Mean-field theory and entanglement in the XXZ model on a triangle

Each site has a spin ½ with Pauli matrices X, Y, Z, and a string is a product of these. Is the lowest energy of a product of single-site states also a lower bound on the lowest eigenvalue E₀?
  (a) H = −4X₁X₂ − 4Y₁Y₂ − 3X₁X₃ − 3Y₁Y₃ − 4X₂X₃ − 4Y₂Y₃ + Z₁Z₂ + Z₁Z₃ + Z₂Z₃
  (b) H = −4X₁X₂ − 4Y₁Y₂ − 4X₁X₃ − 4Y₁Y₃ − 4X₂X₃ − 4Y₂Y₃ − Z₁Z₂ − Z₁Z₃ − Z₂Z₃

Bounds are rounded outwards (lower ones down, upper ones up). Percentages come from the rounded numbers as printed.

(a) Such a product, with Bloch vectors (xᵢ, yᵢ, zᵢ), has the energy E = −4x₁x₂ − 4y₁y₂ − 3x₁x₃ − 3y₁y₃ − 4x₂x₃ − 4y₂y₃ + z₁z₂ + z₁z₃ + z₂z₃. Each vector has length at most 1, so with one Lagrange multiplier for each site,
  L = 7(x₁² + y₁² + z₁²) + 8(x₂² + y₂² + z₂²) + 7(x₃² + y₃² + z₃²) ≤ 22,
and completing the squares gives
  2E + L = 2(−x₁ + 2x₂ − x₃)² + 5(x₁ − x₃)² + 2(−y₁ + 2y₂ − y₃)² + 5(y₁ − y₃)² + (1/7)(7z₁ + z₂ + z₃)² + (3/28)(z₂ + 8z₃)² + (31/4)z₂².
So every product of single-site states, and every mixture of them, has E ≥ −11.

Now allow entanglement, and take the state (unnormalized, with Z = 1 on ↑):
  |↑↓↓⟩ + |↓↑↓⟩ + |↓↓↑⟩ on sites 1, 2 and 3, with ⟨X₁X₂⟩ = ⟨X₁X₃⟩ = ⟨Y₁Y₂⟩ = ⟨Y₁Y₃⟩ = ⟨X₂X₃⟩ = ⟨Y₂Y₃⟩ = 2/3, ⟨Z₁Z₂⟩ = ⟨Z₁Z₃⟩ = ⟨Z₂Z₃⟩ = −1/3
This gives ⟨H⟩ = −4·(2/3) − 4·(2/3) − 3·(2/3) − 3·(2/3) − 4·(2/3) − 4·(2/3) − 1/3 − 1/3 − 1/3 = −47/3 ≤ −15.6666. That is 42% deeper than the bound on products. So mean-field theory gives no lower bound, and every ground state is entangled.

On any set of mutually anticommuting strings P, Σ⟨P⟩² ≤ 1, because the operator Σ⟨P⟩P has the mean Σ⟨P⟩² and squares to that same number. These inequalities can be added with weights. The weighted sets
  4 × {Y₁Y₂, X₂X₃, Z₁Z₃}
  3 × {X₁X₂, Y₁Y₃, Z₂Z₃}
  1 × {X₁X₂, Y₂Y₃, Z₁Z₃}
  3 × {X₁X₃, Y₂Y₃, Z₁Z₂}
add up to 4⟨X₁X₂⟩² + 4⟨Y₁Y₂⟩² + 3⟨X₁X₃⟩² + 3⟨Y₁Y₃⟩² + 4⟨X₂X₃⟩² + 4⟨Y₂Y₃⟩² + 3⟨Z₁Z₂⟩² + 5⟨Z₁Z₃⟩² + 3⟨Z₂Z₃⟩² ≤ 11. By Cauchy–Schwarz, with each squared coupling divided by its coefficient in that sum,
  ⟨H⟩² ≤ 11·(16/4 + 16/4 + 9/3 + 9/3 + 16/4 + 16/4 + 1/3 + 1/5 + 1/3) = 3773/15,
so all states have ⟨H⟩ ≥ −15.8599.

Hence −15.8599 ≤ E₀ ≤ −15.6666, a gap of 1.2% of the trial energy's depth below the spectrum's mean (at 0). Numerically (uncertified) E₀ ≈ −15.7047, so the lower bound has 80% of the slack.

(b) Here E = −4x₁x₂ − 4y₁y₂ − 4x₁x₃ − 4y₁y₃ − 4x₂x₃ − 4y₂y₃ − z₁z₂ − z₁z₃ − z₂z₃. With
  L = 8(x₁² + y₁² + z₁²) + 8(x₂² + y₂² + z₂²) + 8(x₃² + y₃² + z₃²) ≤ 24,
we have
  2E + L = 2(2x₁ − x₂ − x₃)² + 6(x₂ − x₃)² + 2(2y₁ − y₂ − y₃)² + 6(y₂ − y₃)² + (1/8)(8z₁ − z₂ − z₃)² + (9/56)(7z₂ − z₃)² + (54/7)z₃².
So every product of single-site states has E ≥ −12.

Now allow entanglement, and take the state:
  |↑↓↓⟩ + |↓↑↓⟩ + |↓↓↑⟩ on sites 1, 2 and 3, with ⟨X₁X₂⟩ = ⟨X₁X₃⟩ = ⟨Y₁Y₂⟩ = ⟨Y₁Y₃⟩ = ⟨X₂X₃⟩ = ⟨Y₂Y₃⟩ = 2/3, ⟨Z₁Z₂⟩ = ⟨Z₁Z₃⟩ = ⟨Z₂Z₃⟩ = −1/3
This gives ⟨H⟩ = −4·(2/3) − 4·(2/3) − 4·(2/3) − 4·(2/3) − 4·(2/3) − 4·(2/3) + 1/3 + 1/3 + 1/3 = −15. That is 25% deeper than the bound on products, so the ground state is entangled.

The weighted sets
  1 × {Y₁Y₂, X₂X₃, Z₁Z₃}
  1 × {X₁X₂, Y₁Y₃, Z₂Z₃}
  1 × {X₁X₃, Y₂Y₃, Z₁Z₂}
add up to ⟨X₁X₂⟩² + ⟨Y₁Y₂⟩² + ⟨X₁X₃⟩² + ⟨Y₁Y₃⟩² + ⟨X₂X₃⟩² + ⟨Y₂Y₃⟩² + ⟨Z₁Z₂⟩² + ⟨Z₁Z₃⟩² + ⟨Z₂Z₃⟩² ≤ 3. By Cauchy–Schwarz,
  ⟨H⟩² ≤ 3·(16 + 16 + 16 + 16 + 16 + 16 + 1 + 1 + 1) = 297,
so all states have ⟨H⟩ ≥ −3√33 ≥ −17.2337.

Hence −17.2337 ≤ E₀ ≤ −15, a gap of 15% of the trial energy's depth below the spectrum's mean (at 0). Numerically E₀ ≈ −15.0000, so the lower bound has all of the slack.